Delsarte–Yudin bounds for 13 particles on a circle with the attractive–repulsive power law r³ − 2r²

N = 13 classical particles lie on the unit circle in ℝ², and r is the chord between two. The energy E sums r³ − 2r² over all 78 pairs, and E₀ is its minimum. Particles may coincide.

Bounds are rounded outwards (lower ones down, upper ones up). Gaps and the slack on the trial come from the printed bounds, and shares of the slack are rounded so that they add up.

Write r³ − 2r² as f(t), with t = x·y = 1 − r²/2. For a pair at the angle θ put P_k(t) = cos kθ. By the addition theorem, each structure factor S_k = 1 + (2/13) Σ_pairs P_k(t) is a sum of squares. For h = Σ c_k P_k,
E = 84.5 c₀ − 6.5 h(1) + Σ_pairs (f − h) + 6.5 Σ_(k≥1) c_k S_k,
so E₀ ≥ 84.5 c₀ − 6.5 h(1) if h ≤ f and c₁, c₂, … ≥ 0. Numerically f = −0.605 − 0.0744 P₁ + 0.582 P₂ + 0.0647 P₃ + 0.0176 P₄ + 0.00678 P₅ + 0.00317 P₆ + … The negative P₁ term rules out h = f.

Linear programs find h, and interval arithmetic proves h ≤ f. The dual optimum (uncertified) gives a particle w partners at each contact point t, and its first negative S_k shows the least degree worth trying next.
degree | t (w) with w ≥ 0.01 | f(t) | lower bound | next S_k ≤ −0.002 (k ≤ 30) | seconds
1 | 0.111 (12) | −1.185 | −92.5 | S₂ = −11 | 0.04
2 | 0.677 (12) | −0.773 | −60.28 | S₃ = −8.5 | 0.03
3 | −0.213 (3.6), 0.796 (8.4) | −1.073, −0.555 | −55.38 | S₄ = −3.9 | 0.06
4 | −0.015 (4.2), 0.839 (7.8) | −1.168, −0.461 | −55.20 | S₅ = −6.8 | 0.04
5 | 0.146 (5.3), 0.895 (6.7) | −1.184, −0.324 | −54.73 | S₆ = −8.6 | 0.04
7 | −0.144 (2.6), 0.48 (4.2), 0.927 (5.2) | −1.115, −1.019, −0.236 | −54.60 | S₈ = −5.9 | 0.05
9 | −0.296 (1.5), 0.181 (2.8), 0.661 (3.6), 0.949 (4.1) | −1.011, −1.18, −0.798, −0.171 | −54.54 | S₁₀ = −3.1 | 0.06
12 | −0.304 (1.2), 0.066 (2), 0.462 (2.6), 0.786 (3), 0.966 (3.2) | −1.004, −1.183, −1.036, −0.576, −0.118 | −54.516 | S₁₃ = −1.9 | 0.07
30 | −0.338 (0.89), …, 0.771 (1.4), 0.873 (1.3), 0.95 (1.7), 0.989 (1.1) | −0.974, …, −0.606, −0.38, −0.168, −0.041 | −54.507 | – | 0.1

The best of 300 descents has, numerically, 7 kinds of site, with t from −0.957 to 0.980. Its S_k start 5.6, 0.032, 0.33, 0.022, 0.29, 0.0083. Its verified energy gives −54.507 ≤ E₀ ≤ −53.526. Random positions average −47.166, so the correlation energy (the amount that the upper bound saves) is 6.360. Relative to the correlation energy, the gap is 613% at degree 1, 106% at 2, 29% at 3, 26% at 4, 19% at 5, 17% at 7, 16% at 9, 16% at 12 and 15% at 30.

A short certificate is exactly
h = −0.6471 + 0.525 P₂ + 0.099 P₃ + 0.013 P₅ + 0.001 P₆ + 0.002 P₇,
with h ≤ f proved on 15 subintervals. It has h(1) = −0.0071 against f(1) = 0, so E₀ ≥ −54.64. Its slack on the trial is 1.11. From unrounded values, the S_k supply 31.9% of that, including S₂ (9.9%), S₃ (19.4%) and S₅ (2.2%). The table shares out the rest, assigning the trial's pairs to the nearest local minimum of f − h.
t | P₂, P₃, P₅, P₆, P₇ | f | h | pairs | share of slack
−0.141 | −0.96, 0.412, −0.65, −0.661, 0.836 | −1.1167 | −1.1179 | 25 | 62.5%
0.487 | −0.526, −0.999, 0.563, 0.996, 0.407 | −1.0127 | −1.0128 | 22 | 1.4%
0.936 | 0.752, 0.472, −0.226, −0.554, −0.812 | −0.2102 | −0.2106 | 31 | 4.2%

The same h gives E₀ ≥ −0.32355N² + 0.00355N for every N.
N | lower | upper
11 | −39.111 | −38.322
12 | −46.549 | −45.607
13 | −54.64 | −53.526
14 | −63.37 | −62.07
15 | −72.75 | −71.26